The vertical singlet–triplet gap of isothiazole, by partitioning

Isothiazole, C₃H₃NS, is the planar ring S–N–CH–CH–CH, numbered 1 to 5 in that order. The ring atoms lie on a circle in the yz plane, with z pointing from its centre to S1 and numbers increasing from +z towards +y, and outside bonds are radial. It has S1–N2 = 1.67, N2–C3 = 1.32, C3–C4 = 1.43, C4–C5 = 1.38, C5–S1 = 1.72 and C–H = 1.09 Å. Ĥ is the Coulomb Hamiltonian of 6 π electrons (38 more are frozen) in 5 orbitals: π₁² π₂² π₃² of Hartree–Fock (RHF) in cc-pVDZ, and the 2 virtual π combinations closest to the STO-3G space. Its rounded integrals define a finite-basis problem, not the continuum one. Energies are in mEh, with totals counted from E(RHF) = −567.306 Eh. The Fock levels are π₁ −558, π₂ −375 (36% on C5), π₃ −352 (50% on S1), π₄ 188 (33% on C5) and π₅ 335 (38% on C4). Percentages are uncertified weights of orbitals on atoms and, below, of vectors in excitations i → a of the RHF determinant (only the largest are listed). The active orbitals are then relaxed to minimize the mean energy of the two states below (CASSCF), and keep their names.

Bound G = E(triplet) − E(singlet) between the lowest states of each spin in these orbitals (labels in Cs), from growing sets of perturbatively selected configurations. Bounds are rounded outwards. Widths are taken from the printed bounds; other table entries, intermediate steps and diagnostics use unrounded values.

As an exception, the bounds on G come from the printed bounds on the two energies. The Ritz bound U is rounded up.

Each set starts from the heaviest configuration in its spin's lowest state, as found by an untimed diagonalization. The kept configurations give a Ritz bound U, with residual r. Replacing Ĥ's block among the others by anything smaller gives a lower bound, as a small Schur complement. Two choices are a flat floor q, and a scaled diagonal U + κ(D − U), with D each configuration's mean energy. The best q and κ are found from that whole block, and proved by Cholesky factorizations. For small r, the scaled bound is usually about U − e₂/κ, where e₂ = Σr²/(D − U) is the second-order correction.

The singlet (50 ¹A′ states) starts from RHF's occupations. Its largest second-order terms are 14.8 (π₂² → π₄²), 7.93 (π₁ π₂ → π₄ π₅) and 7.69 (π₂ π₃ → π₄ π₅). With a residual norm of 193.58 and q = 177, the flat bound is 90.16 − √(86.84² + 193.58²) ≈ −122.1.
kept | ms | U | ‖r‖ | q | flat bound | e₂ | κ | scaled bound | state that limits κ
1 | 4 | 3.4 | 194 | 177 | −122.1 | 51.4 | 0.35 | −99.8 | 25% π₃ → π₄
2 | 3 | −11.0 | 177 | 184 | −116.2 | 36.9 | 0.40 | −86.5 | 37% π₃ → π₄
6 | 3 | −31.3 | 133 | 221 | −98.4 | 19.1 | 0.53 | −68.3 | 27% π₃ → π₄
9 | 3 | −39.6 | 107 | 228 | −84.8 | 10.9 | 0.55 | −60.7 | 21% π₃ → π₄
15 | 4 | −48.0 | 61.8 | 233 | −63.1 | 3.38 | 0.60 | −54.1 | 47% π₃ → π₄
22 | 6 | −50.4 | 44.4 | 392 | −55.6 | 1.56 | 0.71 | −52.9 | 19% π₃ → π₅
With 15 kept, the scaled bound is 1.8 under the uncertified −52.343, and the flat one 11. Plain U − e₂ is no bound: with 1 kept it gives −48.0, above that −52.343.

The triplet (45 ³A′ states) starts from π₂ → π₄. Left outside is a state that is 71% π₃ → π₄, too low for a useful κ. With a residual norm of 171.47 and q = 131, the flat bound is 146.08 − √(15.08² + 171.47²) ≈ −26.1.
kept | ms | U | ‖r‖ | q | flat bound | e₂ | κ | scaled bound | state that limits κ
1 | 3 | 161.2 | 171 | 131 | −26.1 | – | – | – | 71% π₃ → π₄
2 | 5 | 158.3 | 170 | 211 | 11.6 | 61.7 | 0.21 | 34.0 | 36% π₂ → π₅
4 | 5 | 131.1 | 148 | 216 | 18.8 | 31.0 | 0.30 | 56.0 | 45% π₂ → π₅
8 | 5 | 116.3 | 121 | 275 | 49.7 | 17.1 | 0.48 | 82.5 | 49% π₂ → π₅
13 | 5 | 105.2 | 90.2 | 276 | 59.2 | 9.54 | 0.51 | 85.6 | 52% π₂ → π₅
22 | 4 | 96.7 | 50.2 | 294 | 69.7 | 2.95 | 0.61 | 90.3 | 57% π₂ → π₅
With 13 kept, the scaled bound is 7.0 under the uncertified 92.604, and the flat one 33. Plain U − e₂ is no bound: with 2 kept it gives 96.6, above that 92.604. Ignoring the signs outside the kept 13, as Gershgorin's discs do, would cut κ from 0.51 to 0.02.

Row by row, with the better lower bound, G lies in [−29.5, 261.0], [45.0, 244.8], [87.3, 199.4], [122.1, 177.0], [133.6, 159.3] and [140.7, 149.6]. The last is [3.82, 4.08] eV, with a width of 6.1% of the uncertified |G| = 144.9 mEh. In this space the singlet is lower, as row 2 is the first to show.